Zero-point isotope shift between ¹¹⁵In¹⁰B and ¹¹⁵In¹¹B

The ³Σ⁻ state of ¹¹⁵In¹⁰B, not rotating and with electron spin ignored, is modelled in cm⁻¹ on the whole line by

H = −4.11817 d²/dx² + V, V = 14770y² + 800y³ + 400y⁴ − 300y⁵, y = 1 − e⁻ˣ < 1.

Here x = 1.5(r − 2.214) for a bond length r in Å, and the reduced mass 9.21033 u gives the kinetic coefficient K = 4.11817. V was fitted to CCSD(T)/def2-TZVPP energies from 1.94 to 2.78 Å (rms error 3 cm⁻¹ about its unrounded minimum) and made to keep a single well outside that range; the rounded numbers define H.

For ¹¹⁵In¹¹B (reduced mass 10.0467 u) V is the same and K = 3.77534. With E(K) the lowest eigenvalue, bound Δ = E(4.11817) − E(3.77534), and the rms spread of r in ¹¹⁵In¹⁰B. All claims are about this model, not about experiment.

Bounds, including derived ones and any figure marked "at least", are rounded outwards (lower ones down, upper ones up). Percentages of Δ come from the printed bounds, and ⟨V⟩ is the printed upper bound less the kinetic energy.

Sturm's theorem gives V ≥ 14518(y + 0.0004)² − 0.13, a Morse curve, so at each K used below

E(K) ≥ 1.0004√(14518K) − K/4 − 0.13.

This is 243.45 for ¹¹⁵In¹⁰B and 233.13 for ¹¹⁵In¹¹B. The state exp(−px − be⁻ˣ) has kinetic energy Kp/2. For ¹¹⁵In¹⁰B, p = 59.44 and b = 59.9 give 122.39201 and ⟨V⟩ ≈ 123.33974, so E ≤ 245.73175, with energy variance 1.974. For ¹¹⁵In¹¹B, p = 62.14 and b = 62.6 give 117.29981 and ⟨V⟩ ≈ 118.01785, so E ≤ 235.31766, with energy variance 1.813. From V ≥ 14500y² − 1, the next levels are at least 722.8 and 692.4. Temple's inequality subtracts 1.974/477.07 and 1.813/457.08, leaving the lower bounds 245.72761 and 235.31369.

Subtracting gives 8.1 ≤ Δ ≤ 12.7 with the Morse bound. But H is linear in K, so E(K) is concave, and the slope Δ/0.34283 lies between those of chords reaching a distance h further out on either side, to fictitious masses. Errors in E are then multiplied by 0.34283/h, while curvature costs more as h grows. With h = 0.6, the Morse formula gives E(4.71817) ≥ 260.51 and E(3.17534) ≥ 213.87, so

(260.51 − 245.73175)/0.6 ≤ Δ/0.34283 ≤ (235.31766 − 213.87)/0.6, or 8.4 ≤ Δ ≤ 12.3.

The table repeats this with three grades of bound on E, each also calculated at the fictitious masses. The last multiplies the trial state by a sextic in y (5 ms per mass), which gives [245.7303939, 245.7303940] and [235.3163912, 235.3163913] for the two real ones.

Δ from | Morse | Temple | Temple, 7 functions
subtraction | [8.1, 12.7] | [10.4099, 10.4181] | [10.4140026, 10.4140028]
h = 2 | [8.7, 13.0] | [9.1, 12.7] | [9.1, 12.7]
h = 0.6 | [8.4, 12.3] | [9.8, 11.2] | [9.8, 11.2]
h = 0.2 | [6.0, 14.5] | [10.06, 10.80] | [10.06, 10.80]
h = 0.04 | [−10, 30] | [10.13, 10.71] | [10.16, 10.68]
h = 0.008 | [−88, 105] | [9.99, 10.82] | [10.18, 10.66]

With the Morse bound, chords at h = 0.6 narrow the width from 44% of Δ to 37%. With Temple's, subtraction (0.079% of Δ) beats the best chords (5.6%, at h = 0.04). With 7 functions, subtraction (1.9×10⁻⁶% of Δ) beats the best chords (4.6%, at h = 0.008). The table's best ends give 10.4140026 ≤ Δ ≤ 10.4140028 cm⁻¹. The harmonic rule √14770·(√4.11817 − √3.77534) = 10.4887 is too high by at least 0.074; less the Morse term 0.34283/4 it is 10.4030, too low by at least 0.011.

The slope dE/dK is ⟨−d²/dx²⟩. Chords to K = 4.11817 ± 0.004, with 11 functions, put it between 29.7187 and 29.7333, so Heisenberg's inequality gives Var x ≥ 1/(4·29.7333). In the other direction, the sum rule Σₙ(Eₙ − E₀)|x₀ₙ|² = 4.11817 gives Var x ≤ 4.11817/(E₁ − E₀). From V ≥ 14600(y + 0.002)² − 5, E₂ ≥ 1197, and Lehmann's method with 10 functions proves E₁ − E₀ ≥ 485.962. Dividing by the scale 1.5 Å⁻¹, the rms spread of r in ¹¹⁵In¹⁰B lies in [6.113, 6.138] pm. A grid solution has 6.125 pm, with 0.76% of the sum rule beyond n = 1 (both uncertified). The harmonic value 6.0915 pm is too low by at least 0.021 pm.

Gaps and ratios use the printed bounds unless stated. Intermediate decimals and uncertified values are each rounded from full precision.